The muonic molecule ddμ with rounded masses: a moment bootstrap for the energy, and which identities to add

Particles 1, 2 and 3 move with masses 18, 18 and 1 and charges 1, 1 and −1, and their centre of mass is at rest. The distances of 1 and 2 from 3 are a and b, and from each other u. Throughout, ∇² stands for Σ∇ᵢ²/mᵢ and ∇f·∇g for Σ∇ᵢf·∇ᵢg/mᵢ, summed over the moving particles. E is the ground-state energy. In units with ħ = 1, in which the Coulomb energy of unit charges at unit distance is 1,
  H = −∇²/2 + V, with V = −1/a − 1/b + 1/u.
A large variational calculation gives E ≈ −0.531702 (computed), and the continuum starts at −9/19. The task is to prove a lower bound without a basis set.

Use Hylleraas's coordinates s = a + b, t = a − b and u. Let p = ab, and let c = (a² + b² − u²)/(2ab) be the cosine of the angle at 3. So V = 1/u − s/p, and the configurations are |t| ≤ u ≤ s. The lowest state is unique and has no nodes, so it is a function of s, t and u that is even in t. With Δ = ∇²,
  |∇s|² = 19/9 + 2c, |∇t|² = 19/9 − 2c, |∇u|² = 1/9, ∇s·∇t = 0, ∇s·∇u = s(1 − c)/(18u), ∇t·∇u = t(1 + c)/(18u), Δs = 19s/(9p), Δt = −19t/(9p), Δu = 2/(9u).

Let ψ be the lowest state, ⟨X⟩ the mean of X with weight |ψ|², and g = ∇ ln ψ. For any function f, ⟨f(H − E)⟩ = 0, which after integrating by parts reads
  ⟨f|g|²/2 + f(V − E) − Δf/4⟩ = 0.
For any vector field Y, integrating by parts gives
  ⟨Y·g + div Y/2⟩ = 0,
where div(h∇v) = ∇h·∇v + hΔv. Here Y and ∇f must stay bounded near the charges, have no jumps, and grow at most like a power, so that no boundary term is left. The bootstrap keeps a few of these identities, forgets that they come from a wave function, and allows any probability distribution of the configuration and of g that satisfies them. The bound is the lowest energy of any allowed distribution. An identity that this distribution already satisfies can't improve it alone. One that it violates may not either, if other distributions tie with it. To prove a bound, add the identities with multipliers, so that f and Y become sums, and κ multiplies the virial theorem, ⟨|g|²/2 − V′/2⟩ = 0, where V′ is the derivative of V with respect to a dilation, which multiplies each term by its degree in length. Completing the square in g gives
  ⟨f(V − E) − κV′/2 − Δf/4 + div Y/2 − |Y|²/(2(f + κ))⟩ ≤ 0, provided that f ≥ 0 and f + κ ≥ 0.
So if the function in these brackets is nowhere negative with E₀ in place of E, then (E − E₀)⟨f⟩ ≥ 0, and E ≥ E₀. “Proved” means that this was verified rigorously for all configurations by Bernstein subdivision. Proved bounds are rounded down, and the gaps and their percentages come from the bounds and E as printed. Limits are for ε → 0⁺, and a vanishing probability can still add to a mean that is large there. The distributions are rounded, so they meet even the kept identities only to within about 3% of their terms.

Each round scans a list of 22 simple identities for single additions, taking each f with its matching Y. It also looks for groups, by adding all the identities up to some degree and, if they gain, dropping the least useful in turn. It sets aside additions that gain too little, are numerically doubtful, or would bring more than 8 new identities or 20 in all. Of the rest it keeps the one with the largest estimate of ln(old gap/new gap)/(n + 1), even if another has a better bound. Here n is the number of identities added, and the gap is to the computed E. Any other additions shown are picked afterwards, and only if their bounds are worse and don't nearly tie. The tests on the distributions also come afterwards, and play no part in the choice.

Start with (1) and (2):
  (1) f = 1: ⟨|g|²⟩/2 + ⟨1/u⟩ − ⟨s/p⟩ − E = 0.
  (2) Y = ∇s: ⟨∇s·g⟩ + 19⟨s/p⟩/18 = 0.
With f = 1 and Y = 0.95∇s, E ≥ −1.86 is proved, which leaves a gap of 1.3 to the computed E.
The allowed distribution with the lowest energy is about this one (computed), which no wave function has:
  probability 1 at s = 2/ε, t = 1/ε, u = 1/ε (both far away, in line on the same side of 3), with g = −0.95∇s
  probability 1.8ε at s = 2 + ε, t = 2, u = 2 (particle 2 at 3, in line on the same side of 3), with g = −0.95∇s

Round 1. Some of the candidate identities, tested on this distribution with E = −1.86:
  (3) f = u: ⟨u|g|²⟩/2 − ⟨1/u⟩/18 + 1 − ⟨su/p⟩ − E⟨u⟩ = 0.
    Here the left side tends to +∞.
  (4) Y = u∇s: ⟨u∇s·g⟩ + ⟨s(1 − c)/u⟩/36 + 19⟨su/p⟩/18 = 0.
    Here the left side tends to −∞.
  (5) f = s: ⟨s|g|²⟩/2 + ⟨s/u⟩ − 19⟨s/p⟩/36 − ⟨s²/p⟩ − E⟨s⟩ = 0.
    Here the left side tends to +∞.
  (6) Y = s∇s: ⟨s∇s·g⟩ + 19/18 + 19⟨s²/p⟩/18 + ⟨c⟩ = 0.
    Here the left side tends to −∞.
  (7) Y = t∇t: ⟨t∇t·g⟩ + 19/18 − 19⟨t²/p⟩/18 − ⟨c⟩ = 0.
    Here the left side is 0 + 1.06 − 9.01 − 1.00 ≈ −8.95.
  (8) The virial theorem, from ⟨[H, G]⟩ = 0 for the generator G of dilations: ⟨|g|²⟩/2 + ⟨1/u⟩/2 − ⟨s/p⟩/2 = 0.
    Here the left side is 1.86 + 0 − 1.80 ≈ 0.06.
  (9) Y = ∇u: ⟨∇u·g⟩ + ⟨1/u⟩/9 = 0.
    Here the left side is 0 + 0 ≈ 0.00.
Adding identities to those kept so far would give (computed):
  (5) and (6): no gain (meaning under about 1% of what is left to gain)
  (8): no gain
  (3), (4) and (7): E ≥ −0.61
  (9): no gain
Keep (3), (4) and (7). Leaving one of them out would give, for example (computed):
  (3) and (4) alone: no gain
  (3) and (7) alone: no gain
With f = 1 + 1.2u and Y = (1 + 0.6u)∇s − 0.6t∇t, E ≥ −0.61 is proved, which leaves a gap of 0.078.
The allowed distribution with the lowest energy is about this one (computed), which no wave function has:
  probability 1 at s = 3.1, t = 1.49, u = 2.16 (70° apart as seen from 3), with g = −0.639∇s + 0.249∇t
  probability 0.0058ε² at s = ε + ε², t = ε, u = ε (both at 3, in line on the same side of 3), with g = −∇s

Round 2. Some of the candidate identities, tested on this distribution with E = −0.61:
  (10) f = t²: ⟨t²|g|²⟩/2 − 19/18 + ⟨t²/u⟩ + 19⟨t²/p⟩/18 + ⟨c⟩ − ⟨st²/p⟩ − E⟨t²⟩ = 0.
    Here the left side is 1.36 − 1.06 + 1.03 + 1.27 + 0.34 − 3.73 + 1.35 ≈ 0.56.
  (11) Y = t²∇s: ⟨t²∇s·g⟩ + 19⟨st²/p⟩/18 = 0.
    Here the left side is −3.95 + 3.93 ≈ −0.02.
  (12) Y = u∇u: ⟨u∇u·g⟩ + 1/6 = 0.
    Here the left side is −0.045 + 0.167 ≈ 0.122.
  (5) as above.
    Here the left side is 1.90 + 1.44 − 0.89 − 5.20 + 1.89 ≈ −0.86.
  (6) as above.
    Here the left side is −5.52 + 1.06 + 5.49 + 0.34 ≈ 1.37.
  (9) as above.
    Here the left side is −0.0210 + 0.0514 ≈ 0.0304.
  (8) as above.
    Here the left side is 0.614 + 0.231 − 0.845 ≈ 0.000.
Adding identities to those kept so far would give (computed):
  (10) and (11): no gain
  (12): E ≥ −0.597
  (5) and (6): no gain
  (9) and (12): E ≥ −0.582
  (9): E ≥ −0.605
  (8): no gain
Keep (9) and (12). With f = 1 + 2.511u and Y = (1.44 + 1.239u)∇s − 1.14t∇t + (3u − 5)∇u, E ≥ −0.583 is proved, which leaves a gap of 0.051.

Round 3. Some of the candidate identities:
  (13) f = u²: ⟨u²|g|²⟩/2 − 1/6 + ⟨u⟩ − ⟨su²/p⟩ − E⟨u²⟩ = 0.
  (14) Y = tu∇t: ⟨tu∇t·g⟩ + ⟨t²(1 + c)/u⟩/36 + 19⟨u⟩/18 − 19⟨t²u/p⟩/18 − ⟨uc⟩ = 0.
  (15) Y = su∇s: ⟨su∇s·g⟩ + ⟨s²(1 − c)/u⟩/36 + 19⟨u⟩/18 + 19⟨s²u/p⟩/18 + ⟨uc⟩ = 0.
  (16) f = s²: ⟨s²|g|²⟩/2 − 19/18 + ⟨s²/u⟩ − 19⟨s²/p⟩/18 − ⟨c⟩ − ⟨s³/p⟩ − E⟨s²⟩ = 0.
  (17) Y = u²∇s: ⟨u²∇s·g⟩ + ⟨s(1 − c)⟩/18 + 19⟨su²/p⟩/18 = 0.
Adding identities to those kept so far would give (computed):
  (6), (10), (11), (13), (14), (15) and (16): E ≥ −0.540
  (5) and (6): E ≥ −0.581
  (8): no gain
  (13) and (17): no gain
Keep (6), (10), (11), (13), (14), (15) and (16). Leaving one of them out would give, for example (computed):
  (6), (10), (13), (14), (15) and (16) alone: E ≥ −0.565
  (6), (10), (11), (13), (14) and (16) alone: E ≥ −0.544
With f = 1 + 0.875u + 0.009s² + 0.1176t² + 0.0315u² and Y = (0.9863 + 0.066s + 0.352u + 0.01su + 0.07t²)∇s + (−0.297t − 0.07tu)∇t + (2.2u − 4.46)∇u, E ≥ −0.5401 is proved, which leaves a gap of 0.0084.
One more round was tried, but did not end in a better proved bound.

With 14 identities, the gap is 0.63% of the first one, and 14% of the binding energy.